A lower bound on the ³P° energy of Hf⁶⁴⁺, starting from three moments of the distance between electrons

In Hf⁶⁴⁺, N = 8 electrons move around a fixed nucleus of charge Z = 72. In atomic units their nonrelativistic Hamiltonian is H = Σ h_i + Σ 1/r_ij, with h = −½∇² − Z/r and the second sum over the 28 pairs. We bound E, the lowest energy with total spin S = 1, orbital angular momentum L = 1 and odd parity, in the continuum and not just in a basis set. H conserves those and the z components of S and L, so we fix them all. States and levels of H always mean those of this sector. Working is shown rounded, but the final bounds have been verified in interval arithmetic from the exact integrals. Bounds on E are rounded outwards, and the windows between them come from the printed numbers. Some other working uses unrounded values, so its last digits may not match, and a number printed as zero may only be small.

Shells and pairs
The levels of h are −Z²/2n², which is −2592 for the K shell (1s) and −648 for the L shell (2s and 2p). Call everything orthogonal to them external, or X. There h ≥ −Z²/18 = −288.0. The lowest occupation of the shells is K²L⁶, with a one-electron energy of −(7/4)Z² = −9072. Its only ³P° term comes from the configuration 1s² 2s 2p⁵.

The mean of any function of r₁₂ in a pair state is a combination of the direct and exchange radial integrals F^k and G^k of its k-th Legendre component. For Z = 1 these are:
integral | r₁₂ | 1/r₁₂ | 1/r₁₂²
F⁰(1s,1s) | 35/16 | 5/8 | 2/3
F⁰(1s,2s) | 1007/162 | 17/81 | 0.09007
G⁰(1s,2s) | −896/19683 | 16/729 | 512/10935
F⁰(1s,2p) | 2549/486 | 59/243 | 0.08833
G¹(1s,2p) | −896/2187 | 112/2187 | 256/3645
F⁰(2s,2s) | 2167/256 | 77/512 | 4/105
F⁰(2s,2p) | 2001/256 | 83/512 | 17/420
G¹(2s,2p) | −837/256 | 45/512 | 3/56
F⁰(2p,2p) | 1815/256 | 93/512 | 11/210
F²(2p,2p) | −165/256 | 45/512 | 2/21

They scale as 1/Z, Z and Z². Here are the pair states at Z = 72, with the mean number of pairs that the ³P° term has in each.
pair | number | integrals | ⟨r₁₂⟩ | ⟨1/r₁₂⟩ | ⟨1/r₁₂²⟩
1s² ¹S | 1 | F⁰ | 0.03038 | 45.00 | 3456
1s2s ¹S | 1/2 | F⁰ + G⁰ | 0.08570 | 16.69 | 709.6
1s2s ³S | 3/2 | F⁰ − G⁰ | 0.08697 | 13.53 | 224.2
1s2p ¹P° | 5/2 | F⁰ + (1/3)G¹ | 0.07095 | 18.71 | 579.3
1s2p ³P° | 15/2 | F⁰ − (1/3)G¹ | 0.07474 | 16.25 | 336.5
2s² ¹S | 0 | F⁰ | 0.1176 | 10.83 | 197.5
2s2p ¹P° | 1 | F⁰ + (1/3)G¹ | 0.09342 | 13.78 | 302.4
2s2p ³P° | 4 | F⁰ − (1/3)G¹ | 0.1237 | 9.562 | 117.3
2p² ¹S | 2/3 | F⁰ + (2/5)F² | 0.09489 | 15.61 | 469.0
2p² ³P | 6 | F⁰ − (1/5)F² | 0.1003 | 11.81 | 172.8
2p² ¹D | 10/3 | F⁰ + (1/25)F² | 0.09811 | 13.33 | 291.3
The pairs 2s² ¹S and 2p² ¹S have the same symmetry. The element between them, −G¹(2s,2p)/√3, is 0.02622 for r₁₂ and −3.654 for 1/r₁₂.

The upper bound
Summed over the pairs, the repulsion is 45.00 + (1/2)·16.69 + (3/2)·13.53 + (5/2)·18.71 + (15/2)·16.25 + 13.78 + 4·9.562 + (2/3)·15.61 + 6·11.81 + (10/3)·13.33 = 420.1, so the hydrogenic state has the energy −8651.9. With Z − q in place of Z in its orbitals, it has −(7/4)(Z² − q²) + 5.834(Z − q). That is least at q = 1.67, and gives E ≤ −8656.8. Hydrogenic orbitals with the separate charges 71.6 for 1s, 70.1 for 2s and 68.7 for 2p, made orthogonal in order of n, give E ≤ −8659.8.

A first lower bound
Bazley's inequality says that 1/r₁₂ ≥ Π(Π r₁₂ Π)⁻¹Π for any projector Π on pair states. For each pair we may choose Π according to where the other electrons are, since that commutes with everything that acts on the pair. Take Π to project on the KK, KL or LL pair states, whichever makes the number of K electrons 2. The resulting Hamiltonian conserves the occupation of the shells. With two K electrons, each pair within the K and L shells keeps a repulsion of 1/⟨r₁₂⟩. The exception is 2s² ¹S with 2p² ¹S, whose 2 × 2 matrix has to be inverted. That gives them 9.064 and 11.23, with −2.504 between them. All other pairs keep nothing.

In K²L⁶ the repulsion kept is 32.91 + (1/2)·11.67 + (3/2)·11.50 + (5/2)·14.09 + (15/2)·13.38 + 10.70 + 4·8.084 + (2/3)·11.23 + 6·9.974 + (10/3)·10.19 = 335.9, which gives an energy of −8736.1. In K²L⁵X, the K and L electrons must have spin 1/2 or 3/2. Of such terms, 1s² 2s² 2p³ ⁴S° keeps the least repulsion, 32.91 + 11.67 + 3·11.50 + (3/2)·14.09 + (9/2)·13.38 + 9.064 + (3/2)·10.70 + (9/2)·8.084 + 3·9.974 = 251.8. In the same way, each other occupation that occurs in the sector has a floor under its energy.
occupation | one-electron energy ≥ | lowest term | repulsion kept | floor
K²L⁵X | −8712.0 | 1s² 2s² 2p³ ⁴S° | 251.8 | −8460.2
K²L⁴X² | −8352.0 | 1s² 2s² 2p² with 1s² 2p⁴ ³P | 187.2 | −8164.8
KL⁷ | −7128.0 | – | 0 | −7128.0
KL⁶X | −6768.0 | – | 0 | −6768.0
KL⁵X² | −6408.0 | – | 0 | −6408.0
L⁷X | −4824.0 | – | 0 | −4824.0
L⁶X² | −4464.0 | – | 0 | −4464.0
Of the remaining occupations that symmetry doesn't rule out, K²L³X³ has the lowest floor, −7859.6.
Every floor is higher, so E ≥ −8736.1.

Spending the spare energy
The other occupations have energy to spare, and we can trade it for more repulsion in the lowest one. Write V = 1/r₁₂, W = Π(Π r₁₂ Π)⁻¹Π and Q = 1 − Π. Bazley's inequality loses Δ = ΠVΠ − W. For any operator Y, expanding (1 − r₁₂Y)†V(1 − r₁₂Y) ≥ 0 gives V ≥ Y + Y† − Y†r₁₂Y. With Y = (1 − τ)W + τVΠ, that is V ≥ ΠVΠ − (1 − τ)²Δ + τ(QVΠ + ΠVQ). The last term takes the pair out of Π, and we remove it by completing a square with any κ > 0:
V ≥ ΠVΠ − (1 − τ)²Δ − τ²σ²/κ − κQ, where σ² = ΠV²Π − (ΠVΠ)².
The best τ is Δκ/(Δκ + σ²), which recovers τΔ. In return, a pair that is outside Π now attracts with strength κ. We use this only where the other electrons' shells are those of K²L⁶ less a pair in Π, with its own κ and τ for KK, KL and LL pairs, and keep Bazley's inequality elsewhere.

For example, 1s2p ³P° has Δ = 16.25 − 1/0.07474 = 2.87 and σ² = 336.5 − 16.25² = 72.4. For small κ a class of pairs recovers about κΔ²/σ². Q can be divided as well. Let a pair with both electrons external pay κ′ in place of κ. If σ′² is the share of σ² that comes from such states, then σ²/κ becomes (σ² − σ′²)/κ + σ′²/κ′. Finding σ′² takes further exact integrals, beyond the three moments. Summed over the pairs:
pairs | Δ | σ² | σ′² | Δ²/σ²
KK | 12.1 | 1431 | 993 | 0.10
KL | 38.6 | 1393 | 517 | 1.1
LL | 33.4 | 935 | 547 | 1.2

Each other occupation pays for every pair whose removal leaves the same shells as removing a pair from K²L⁶. Its spare energy, the height of its floor above −8736.1, has to cover both that payment and the gain in the bound.
occupation | spare energy | payment
K²L⁵X | 275.9 | 2κ_KL + 5κ_LL
K²L⁴X² | 571.2 | κ′_LL
KL⁷ | 1608 | 7κ_KK + 21κ_KL
KL⁶X | 1968 | κ_KK + 6κ_KL
KL⁵X² | 2328 | κ′_KL
L⁷X | 3912 | 7κ_KK
L⁶X² | 4272 | κ′_KK

The occupation with the least to spare for each payment is K²L⁵X. A unit of its spare energy buys at first 1.1/2 = 0.54 from KL pairs or 1.2/5 = 0.24 from LL pairs, if κ′ = κ. It pays nothing for KK pairs, so only the other occupations limit κ_KK. We optimize the prices in several forms, to two digits, and note which occupation has the least left over.
form | κ_KK | κ_KL | κ_LL | κ′_KK | κ′_KL | κ′_LL | least left over | gain
all equal | 33 | 33 | 33 | 33 | 33 | 33 | K²L⁵X | 39.2
only KK pairs | 220 | 0 | 0 | 220 | 0 | 0 | KL⁷ | 7.9
only KK and KL pairs | 48 | 59 | 0 | 48 | 59 | 0 | KL⁷ | 27.5
only KK and LL pairs | 220 | 0 | 49 | 220 | 0 | 49 | K²L⁵X | 29.1
κ′ = κ in each class | 91 | 44 | 28 | 91 | 44 | 28 | KL⁷ | 43.2
all free | 87 | 44 | 26 | 4200 | 2200 | 510 | K²L⁵X | 56.4

The proof
KK pairs: σ²/κ is 438/87 + 993/4200 = 5.27, so take τ = 0.70 ≈ 12.1/(12.1 + 5.27). The loss is 0.30²·12.1 + 0.70²·5.27 = 3.67.
KL pairs: σ²/κ is 876/44 + 517/2200 = 20.1, so take τ = 0.66 ≈ 38.6/(38.6 + 20.1). The loss is 0.34²·38.6 + 0.66²·20.1 = 13.2.
LL pairs: σ²/κ is 388/26 + 547/510 = 16.0, so take τ = 0.68 ≈ 33.4/(33.4 + 16.0). The loss is 0.32²·33.4 + 0.68²·16.0 = 10.8.
So K²L⁶ keeps a repulsion of 420.1 − 27.8 = 392.3, for an energy of −8679.7. After paying, the lowest other floors are −8460.2 − 2·44 − 5·26 = −8678.2 for K²L⁵X, −8164.8 − 510 = −8674.8 for K²L⁴X² and −4464.0 − 4200 = −8664.0 for L⁶X².

Result
−8679.7 ≤ E ≤ −8659.8. The window of 19.9 is 4.7% of the hydrogenic state's repulsion, where Bazley's inequality alone left 76.3.